An angle-dependent inverse-square term in three dimensions

(a) In polar coordinates in three dimensions, let K = −∇² − 2/r + V(θ)/r² with V = 1 + (1/2) cos²θ − cos⁴θ (ħ²/2m = 1). Decide whether K is bounded below, and if so enclose its lowest energy E₀.
(b) As in (a), with V = 1 + (1/2) cos²θ − 2 cos⁴θ.
(c) As in (a), with V = 3 + (1/2) cos²θ − 9 cos⁴θ.

Bounds are rounded outwards (lower ones down, upper ones up). Gaps and percentages come from the rounded numbers as printed.

(a) Let Λ be the lowest level of the angular operator H = L² + V. The radial problem has Λ/r², so by Hardy's inequality K is bounded below if Λ > −1/4, and not if Λ < −1/4. The ground state of H has no node, so work among functions of θ alone. The angular Laplacian is Δψ = ψ″ + ψ′ cot θ, with weight sin θ. With c = cos θ ∈ [−1, 1], V = −c⁴ + c²/2 + 1.

For real W(θ), integrating ‖ψ′ + Wψ‖² by parts gives H = A†A + U, with A = d/dθ + W and U = V + div W − W², where div W = W′ + W cot θ. As A†A ≥ 0, Λ ≥ inf U, and a number lies under U if the difference can be written with no negative term. With W = (bc³ + ac) sin θ, U = b²c⁸ + (2ab − b²)c⁶ + (a² − 2ab + 5b − 1)c⁴ + (−a² + 3a − 3b + 1/2)c² + 1 − a, and inf U is largest near a = 0.0366 and b = 0.200. For W = (c³/5 + 11c/300) sin θ,
  div W = c⁴ − 49c²/100 − 11/300 and W² = −c⁸/25 + 19c⁶/750 + 1199c⁴/90000 + 121c²/90000
  U = c⁸/25 − 19c⁶/750 − 1199c⁴/90000 + 779c²/90000 + 289/300
  U − 289/300 = c²(c² − 2/3)²(c²/25 + 181/120000) + (3179/120000)c²(c² − 28/51)² ≥ 0
so Λ ≥ 289/300 > 0.96333.

Take ψ = 1 + c²/15, so that ψ′ = −(2c/15) sin θ. Averaging over the normalized measure, ⟨cⁿ⁺²⟩/⟨cⁿ⟩ = (n + 1)/(n + 3) and odd moments vanish, so ⟨c²⟩ = 1/3, ⟨c⁴⟩ = 1/5, ⟨c⁶⟩ = 1/7 and ⟨c⁸⟩ = 1/9. Then
  norm = ⟨c⁴/225 + 2c²/15 + 1⟩ = 1/1125 + 2/45 + 1 = 392/375
  kinetic = ⟨−4c⁴/225 + 4c²/225⟩ = −4/1125 + 4/675 = 8/3375
  potential = ⟨−c⁸/225 − 59c⁶/450 − 209c⁴/225 + 19c²/30 + 1⟩ = −1/2025 − 59/3150 − 209/1125 + 19/90 + 1 = 71308/70875
and Λ ≤ (8/3375 + 71308/70875)/(392/375) = 17869/18522 < 0.96475.

So K is bounded below. Its Friedrichs extension has E₀ = −4/(1 + 2√(Λ + 1/4))², which increases with Λ: E₀ ≥ −4/(1 + 2√(91/75))² > −0.38989 and E₀ ≤ −4/(1 + 2√(44999/37044))² < −0.38957.

So −0.38989 ≤ E₀ ≤ −0.38957, a gap of 0.082% of the binding energy. Numerically (uncertified) E₀ ≈ −0.389646. On the same scale the lower bound misses it by 0.063%, and the upper by 0.020%.

(b) With c = cos θ ∈ [−1, 1], V = −2c⁴ + c²/2 + 1.

With W = (bc³ + ac) sin θ, U = b²c⁸ + (2ab − b²)c⁶ + (a² − 2ab + 5b − 2)c⁴ + (−a² + 3a − 3b + 1/2)c² + 1 − a, and inf U is largest near a = 0.266 and b = 0.375. For W = (11c³/30 + 4c/15) sin θ,
  div W = 11c⁴/6 − 3c²/10 − 4/15 and W² = −121c⁸/900 − 11c⁶/180 + 28c⁴/225 + 16c²/225
  U = 121c⁸/900 + 11c⁶/180 − 131c⁴/450 + 29c²/225 + 11/15
  U − 11/15 = c²(c² − 2/3)²(121c²/900 + 13427/118800) + (1681/13200)c²(c² − 290/369)² ≥ 0
so Λ ≥ 11/15 > 0.73333.

Take ψ = 1 + c²/5, so that ψ′ = −(2c/5) sin θ. Averaging over the normalized measure, ⟨cⁿ⁺²⟩/⟨cⁿ⟩ = (n + 1)/(n + 3) and odd moments vanish, so ⟨c²⟩ = 1/3, ⟨c⁴⟩ = 1/5, ⟨c⁶⟩ = 1/7 and ⟨c⁸⟩ = 1/9. Then
  norm = ⟨c⁴/25 + 2c²/5 + 1⟩ = 1/125 + 2/15 + 1 = 428/375
  kinetic = ⟨−4c⁴/25 + 4c²/25⟩ = −4/125 + 4/75 = 8/375
  potential = ⟨−2c⁸/25 − 39c⁶/50 − 44c⁴/25 + 9c²/10 + 1⟩ = −2/225 − 39/350 − 44/125 + 3/10 + 1 = 6518/7875
and Λ ≤ (8/375 + 6518/7875)/(428/375) = 3343/4494 < 0.74389.

So K is bounded below. Its Friedrichs extension has E₀ = −4/(1 + 2√(Λ + 1/4))², which increases with Λ: E₀ ≥ −4/(1 + 2√(59/60))² > −0.44945 and E₀ ≤ −4/(1 + 2√(8933/8988))² < −0.44626.

So −0.44945 ≤ E₀ ≤ −0.44626, a gap of 0.71% of the binding energy. Numerically (uncertified) E₀ ≈ −0.446855. On the same scale the lower bound misses it by 0.58%, and the upper by 0.13%.

(c) With c = cos θ ∈ [−1, 1], V = −9c⁴ + c²/2 + 3.

With W = (bc³ + ac) sin θ, U = b²c⁸ + (2ab − b²)c⁶ + (a² − 2ab + 5b − 9)c⁴ + (−a² + 3a − 3b + 1/2)c² + 3 − a, and inf U is largest near a = 2.72 and b = 0.195. For W = (3c³/16 + 109c/40) sin θ,
  div W = 15c⁴/16 + 609c²/80 − 109/40 and W² = −9c⁸/256 − 1263c⁶/1280 − 5123c⁴/800 + 11881c²/1600
  U = 9c⁸/256 + 1263c⁶/1280 − 1327c⁴/800 + 1099c²/1600 + 11/40
  U − 11/40 = c²(c² − 2/3)²(9c²/256 + 7737/25600) + (18723/25600)c²(c² − 206/237)² ≥ 0
so Λ ≥ 11/40 = 0.275.

Take ψ = 1 + c² + 2c⁴, so that ψ′ = (−8c³ − 2c) sin θ. Averaging over the normalized measure, ⟨cⁿ⁺²⟩/⟨cⁿ⟩ = (n + 1)/(n + 3) and odd moments vanish, so ⟨c²⟩ = 1/3, ⟨c⁴⟩ = 1/5, ⟨c⁶⟩ = 1/7, ⟨c⁸⟩ = 1/9, ⟨c¹⁰⟩ = 1/11 and ⟨c¹²⟩ = 1/13. Then
  norm = ⟨4c⁸ + 4c⁶ + 5c⁴ + 2c² + 1⟩ = 4/9 + 4/7 + 1 + 2/3 + 1 = 232/63
  kinetic = ⟨−64c⁸ + 32c⁶ + 28c⁴ + 4c²⟩ = −64/9 + 32/7 + 28/5 + 4/3 = 1384/315
  potential = ⟨−36c¹² − 34c¹⁰ − 31c⁸ − 7c⁶/2 + 7c⁴ + 13c²/2 + 3⟩ = −36/13 − 34/11 − 31/9 − 1/2 + 7/5 + 13/6 + 3 = −20836/6435
and Λ ≤ (1384/315 − 20836/6435)/(232/63) = 2603/8294 < 0.3139.

So K is bounded below. Its Friedrichs extension has E₀ = −4/(1 + 2√(Λ + 1/4))², which increases with Λ: E₀ ≥ −4/(1 + 2√(21/40))² > −0.6669 and E₀ ≤ −4/(1 + 2√(9353/16588))² < −0.6390.

So −0.6669 ≤ E₀ ≤ −0.6390, a gap of 4.3% of the binding energy. Numerically (uncertified) E₀ ≈ −0.64209. On the same scale the lower bound misses it by 3.9%, and the upper by 0.48%.